3-state Potts model on the lattice of A15 chains, with J₁, J₂, J₃, J₄ and J₄′

The infinite lattice of A15 chains has sites (0,2,−1), (2,−1,0), (2,1,0), (0,2,1), (−1,0,2), (1,0,2), repeated with periods (4,0,0), (0,4,0) and (0,0,4), with metric R² = x² + y² + z². Each site has one of 3 colours s, and H = Σ J δ(sᵢ, sⱼ), counting each pair once, with couplings labelled by symmetry class.

class | R² | example | pairs per site
1 | 4 | (2,−1,0) to (2,1,0) | 1
2 | 6 | (2,1,0) to (0,2,1) | 4
3 | 14 | (−2,1,0) to (1,0,2) | 8
4 | 16 | (−2,1,0) to (2,1,0), no site at its midpoint | 2
4′ | 16 | (2,−3,0) to (2,1,0), a site at its midpoint | 1

Bound the ground-state energy per site, E₀, for (J₁, J₂, J₃, J₄, J₄′) = (6, 1, 1, 1, −1), (−12, 8, −6, 1, −1) and (3, 2, 1, 1, 1).

With spatial averages P = ⟨δ(sᵢ, sⱼ)⟩, the energy per site is E = J₁P₁ + 4J₂P₂ + 8J₃P₃ + 2J₄P₄ + J₄′P₄′. An inequality that holds in every state of a small cluster can be averaged over all the cluster's symmetry images. That makes it a linear constraint on these moments in any configuration, periodic or not. Below, a, b, c, … are the values on a cluster's sites, in order, and brackets give the classes of their pairs. Each step adds a constraint that the last optimum violates, and minimizes E again. The steps were picked from a wider search, with the final certificate known.

For (6, 1, 1, 1, −1), E = 6P₁ + 4P₂ + 8P₃ + 2P₄ − P₄′. Term by term, E ≥ −1 at the moments (P₁, P₂, P₃, P₄, P₄′) = (0, 0, 0, 0, 1).
On the tetrahedron a (2,−1,0), b (2,1,0), c (−1,0,2), d (1,0,2) [ab, cd in class 1; ad, bd in 2; ac, bc in 3], unit weights give ⟨Σ N²⟩ = 4 + 4P₁ + 4P₂ + 4P₃ ≥ 4+1+1, or L₁ = −1 + 2P₁ + 2P₂ + 2P₃ ≥ 0. Here N is the total weight of the sites of one colour, and 3 integers with a given sum have the least Σ N² when as equal as possible. It was −1 at the last optimum; now linear programming gives E ≥ 1 at (0, 1/2, 0, 0, 1).
On the tetrahedron a (2,−1,0), b (2,1,0), c (−1,0,2), d (3,0,2) [ab in 1; ad, bd in 2; ac, bc in 3; cd in 4′], weights 1, 1, 1, −1 give ⟨Σ N²⟩ = 4 + 2P₁ − 4P₂ + 4P₃ − 2P₄′ ≥ 1+1, or L₂ = 1 + P₁ − 2P₂ + 2P₃ − P₄′ ≥ 0. It was −1; now E ≥ 5/3 at (1/3, 1/6, 0, 0, 1).
On the tetrahedron a (−2,1,0), b (2,1,0), c (0,−2,1), d (0,2,1) [ad, bd in 2; ac, bc in 3; ab, cd in 4], unit weights give ⟨Σ N²⟩ = 4 + 4P₂ + 4P₃ + 4P₄ ≥ 4+1+1, or L₃ = −1 + 2P₂ + 2P₃ + 2P₄ ≥ 0. It was −2/3; now E ≥ 2 at (0, 1/4, 1/4, 0, 1).
The certificate is E − 2 = (5/2)L₁ + L₂ + (1/2)L₃ + P₄, in which no term is negative. From above, a search of periodic cells suggests colour 1 at (−1,0,−2), (3,0,−2), (0,−2,−1), (0,2,1), (1,0,2), (5,0,2), (0,−2,3), (0,2,5); colour 2 at (0,2,−1), (2,−1,0), (−2,1,0), (2,3,0), (0,−2,1), (4,2,1), (0,2,3), (2,1,4); otherwise colour 3, with periods (4,4,4), (4,−4,4), (−4,4,4) (24-site cell). Per cell 0 of 24, 24 of 96, 48 of 192, 0 of 48 and 24 of 24 pairs are alike, which matches the optimum, so E₀ = 2.
Relative to the ordering energy (a uniformly random configuration’s energy minus this one’s), 19/3 − 2 = 13/3, the gap went 69%, 23%, 7.7%, 0, and dropping one constraint reopens it to 46% (L₁), 23% (L₂) or 7.7% (L₃). For general couplings the multipliers are (J₁ + J₂ − 2J₃)/2 on L₁, 2J₃ − J₂ on L₂, (J₂ + 6J₃ − J₁)/2 on L₃, J₁ − J₂ − 6J₃ + 2J₄ on P₄ and J₂ − 2J₃ − J₄′ on (1 − P₄′). Varying J₂ alone, the proof holds for 1 ≤ J₂ ≤ 2.

For (−12, 8, −6, 1, −1), E = −12P₁ + 32P₂ − 48P₃ + 2P₄ − P₄′. With L₁ to L₃, E ≥ −61 at (1, 0, 1, 0, 1).
On (−2,−1,0), (0,2,1), (1,0,2) [bc in 2; ab, ac in 3], weights −1, 1, 1 give ⟨Σ N²⟩ = 3 + 2P₂ − 4P₃ ≥ 1, or L₄ = 1 + P₂ − 2P₃ ≥ 0. It was −1; now E ≥ −37 at (1, 0, 1/2, 0, 1).
On (2,−1,0), (2,1,0), (0,2,1) [ab in 1; bc in 2; ac in 3], weights −1, 1, 1 give ⟨Σ N²⟩ = 3 − 2P₁ + 2P₂ − 2P₃ ≥ 1, or L₅ = 1 − P₁ + P₂ − P₃ ≥ 0. It was −1/2; now E ≥ −31 at (1/2, 0, 1/2, 0, 1).
On (2,−1,0), (2,3,0), (0,2,1) [bc in 2; ac in 3; ab in 4′], weights −1, 1, 1 give ⟨Σ N²⟩ = 3 + 2P₂ − 2P₃ − 2P₄′ ≥ 1, or L₆ = 1 + P₂ − P₃ − P₄′ ≥ 0. It was −1/2; now E ≥ −61/2 at (1/2, 0, 1/2, 0, 1/2).
On the tetrahedron a (1,0,−2), b (2,1,0), c (2,3,0), d (1,0,2) [bc in 1; ab, bd in 2; ac, cd in 3; ad in 4], weights 1, 1, −1, 1 give ⟨Σ N²⟩ = 4 − 2P₁ + 4P₂ − 4P₃ + 2P₄ ≥ 1+1, or L₇ = 1 − P₁ + 2P₂ − 2P₃ + P₄ ≥ 0. It was −1/2; now E ≥ −59/2 at (1/2, 0, 1/2, 1/2, 1/2).
On a (0,2,−1), b (2,−1,0), c (2,1,0), d (0,2,1), e (−1,0,2), with [ab] for δ(a, b), add these lines, whose means follow the arrows:
  −2[bc] → −2P₁
  2([ac] + [cd] + [de]) → 6P₂
  −([ab] + [ae] + [be]) − 2[bd] → −5P₃
Over 3⁵ states the least sum is −3, so L₈ = 3 − 2P₁ + 6P₂ − 5P₃ ≥ 0. It was −1/2; now E ≥ −147/5 at (3/5, 1/5, 3/5, 2/5, 3/5).
On a (1,0,−2), b (2,−1,0), c (2,3,0), d (0,2,1), e (1,0,2) [ab, be, cd, de in 2; ac, ad, bd, ce in 3; ae in 4; bc in 4′], weights 1, 1, −1, −1, 1 give ⟨Σ N²⟩ = 5 + 4P₂ − 8P₃ + 2P₄ − 2P₄′ ≥ 1, or L₉ = 2 + 2P₂ − 4P₃ + P₄ − P₄′ ≥ 0. It was −1/5; now E ≥ −146/5 at (3/5, 1/5, 3/5, 2/5, 2/5).
On a (0,2,−1), b (2,−1,0), c (2,1,0), d (0,2,1), e (−1,0,2), f (1,0,2), add:
  −([ad] + [bc] + [ef]) → −3P₁
  [ac] + [bf] + [cd] + [cf] + [de] + [df] → 6P₂
  −([ab] + [ae] + [af] + [bd] + [be] + [ce]) → −6P₃
Over 3⁶ states the least sum is −4, so L₁₀ = 4 − 3P₁ + 6P₂ − 6P₃ ≥ 0. It was −1/5; now E ≥ −29 at (2/3, 1/3, 2/3, 1/3, 1/3).
The certificate is E + 29 = 14L₄ + 8L₅ + L₇ + L₉ + L₁₀. Take colour 1 where 3y + z ≡ 1, 2, 3 mod 8; otherwise colour 2 (12-site cell). Per cell 8 of 12, 16 of 48, 64 of 96, 8 of 24 and 4 of 12 pairs are alike, which matches the optimum, so E₀ = −29.
Relative to the ordering energy, −9 + 29 = 20, the gap went 160%, 40%, 10%, 7.5%, 2.5%, 2.0%, 1.0%, 0, and dropping one constraint reopens it to 25% (L₄), 6.7% (L₅), 1.7% (L₇), 1.7% (L₉) or 1.0% (L₁₀). As P₂ = 1/3 − L₄ − 2L₅ + (2/3)L₁₀, any configuration within ε of E₀ has 1/3 − (1/4)ε ≤ P₂ ≤ 1/3 + (2/3)ε.

For (3, 2, 1, 1, 1), E = 3P₁ + 8P₂ + 8P₃ + 2P₄ + P₄′. With L₁ to L₁₀, E ≥ 5/2 at (1/2, 0, 0, 1/2, 0).
On a (1,0,−2), b (0,2,−1), c (2,−1,0), d (2,1,0), e (2,3,0), f (0,2,1), g (1,0,2) [bf, cd, de in 1; ab, ac, ad, bd, be, cg, df, dg, ef, fg in 2; ae, af, bc, bg, cf, eg in 3; ag in 4; ce in 4′], unit weights give ⟨Σ N²⟩ = 7 + 6P₁ + 20P₂ + 12P₃ + 2P₄ + 2P₄′ ≥ 9+4+4, or L₁₁ = −5 + 3P₁ + 10P₂ + 6P₃ + P₄ + P₄′ ≥ 0. It was −3; now E ≥ 4 at (0, 1/2, 0, 0, 0).
On a (−1,0,−2), b (1,0,−2), c (0,2,−1), d (−2,−1,0), e (2,−1,0), f (−2,1,0), g (2,1,0), k (−2,3,0), l (2,3,0), m (0,2,1), o (−1,0,2), p (1,0,2), add:
  4([cm] + [fk] + [gl]) + [ab] + [df] + [eg] + [op] → 16P₁
  2([ac] + [ad] + [af] + [bc] + [be] + [bg] + [ck] + [cl] + [do] + [ep] + [fo] + [gp] + [km] + [lm] + [mo] + [mp]) + [cf] + [cg] + [fm] + [gm] → 36P₂
  3([cd] + [ce] + [dm] + [em]) + 2([ae] + [ak] + [am] + [bd] + [bl] + [bm] + [co] + [cp] + [dp] + [eo] + [ko] + [lp]) + [ag] + [bf] + [fp] + [go] → 40P₃
  4([ao] + [bp]) + 3[de] + 2([fg] + [kl]) → 15P₄
  2([dk] + [el]) → 4P₄′
  [ap] + [bo] − ([dg] + [ef]) → 0, in a further class 5, with R² = 20
Over 3¹² states the least sum is 23, so L₁₂ = −23 + 16P₁ + 36P₂ + 40P₃ + 15P₄ + 4P₄′ ≥ 0. It was −5; now E ≥ 77/17 at (1/17, 15/34, 0, 7/17, 0).
On a cluster of 12 sites, optimized weights (not listed), checked on all 3¹² states, give L₁₃ = −47 + 24P₁ + 68P₂ + 92P₃ + 22P₄ + 7P₄′ ≥ 0. It was −111/17; now E ≥ 917/190 at (0, 107/304, 19/80, 21/380, 0).
On a (2,−3,0), b (2,−1,0), c (2,1,0), d (2,3,0), e (0,−2,1), f (4,−2,1), g (0,2,1), k (4,2,1), l (−1,0,2), m (1,0,2), o (3,0,2), p (5,0,2), add:
  4([bc] + [mo]) + 2([ab] + [cd] + [lm] + [op]) → 16P₁
  4([bm] + [bo] + [cm] + [co]) + [ae] + [af] + [be] + [bf] + [cg] + [ck] + [dg] + [dk] + [el] + [em] + [fo] + [fp] + [gl] + [gm] + [ko] + [kp] → 32P₂
  [am] + [ao] + [bg] + [bk] + [bl] + [bp] + [ce] + [cf] + [cl] + [cp] + [dm] + [do] + [eo] + [fm] + [go] + [km] → 16P₃
  [ef] + [eg] + [fk] + [gk] → 4P₄
  2([ac] + [bd] + [lo] + [mp]) → 8P₄′
Over 3¹² states the least sum is 16, so L₁₄ = −4 + 4P₁ + 8P₂ + 4P₃ + P₄ + 2P₄′ ≥ 0. It was −17/95; now E ≥ 1087/224 at (0, 603/1792, 429/1792, 3/64, 17/112).
On the sites of L₁₂, add:
  6[cm] + 4([fk] + [gl]) + 2([df] + [eg]) → 18P₁
  2([ad] + [af] + [be] + [bg] + [cf] + [cg] + [ck] + [cl] + [do] + [ep] + [fm] + [fo] + [gm] + [gp] + [km] + [lm]) + [ac] + [bc] + [mo] + [mp] → 36P₂
  3([cd] + [ce] + [dm] + [em]) + 2([ak] + [bl] + [ko] + [lp]) + [ae] + [am] + [bd] + [bm] + [co] + [cp] + [dp] + [eo] → 28P₃
  4[de] + 3([ao] + [bp]) → 10P₄
  2([dk] + [el]) → 4P₄′
Over 3¹² states the least sum is 20, so L₁₅ = −10 + 9P₁ + 18P₂ + 14P₃ + 5P₄ + 2P₄′ ≥ 0. It was −3/56; now E ≥ 165/34 at (1/34, 45/136, 33/136, 1/34, 2/17).
The certificate is E − 165/34 = (41/204)L₁₁ + (1/34)L₁₂ + (11/204)L₁₃ + (5/34)L₁₄ + (1/204)L₁₅. Take colour 1 where 2x + 2y + z ≡ 0, 5, 10, 11 mod 12; colour 2 for 2, 3, 4, 9; otherwise colour 3 (18-site cell). Per cell 0 of 18, 27 of 72, 36 of 144, 0 of 36 and 0 of 18 pairs are alike, and the moments are (0, 3/8, 1/4, 0, 0), so 165/34 ≤ E₀ ≤ 5. The gap, (41/204)·(1/4) + (1/34)·(1/2) + (11/204)·(3/2) + (1/204)·(1/4) = 5/34, comes from L₁₁ = 1/4, L₁₂ = 1/2, L₁₃ = 3/2 and L₁₅ = 1/4. The search did not close it.
Relative to the ordering energy, 22/3 − 5 = 7/3, the gap went 107%, 43%, 20%, 7.4%, 6.3%, 6.3%, and dropping one constraint widens it to 16% (L₁₁), 6.4% (L₁₂), 20% (L₁₃) or 7.1% (L₁₄). Dropping another loses only 0.011% (L₁₅) of that energy. The simpler choice of colour 1 where x ≡ 2 mod 4; colour 2 for 0; otherwise colour 3 (6-site cell) has moments (1, 0, 0, 1, 1), so the certificate's nonzero terms are L₁₂ = 12, L₁₃ = 6, L₁₄ = 3 and L₁₅ = 6, and it lies (1/34)·12 + (11/204)·6 + (5/34)·3 + (1/204)·6 = 39/34 above the lower bound.

The searches whose results were kept took 2 s.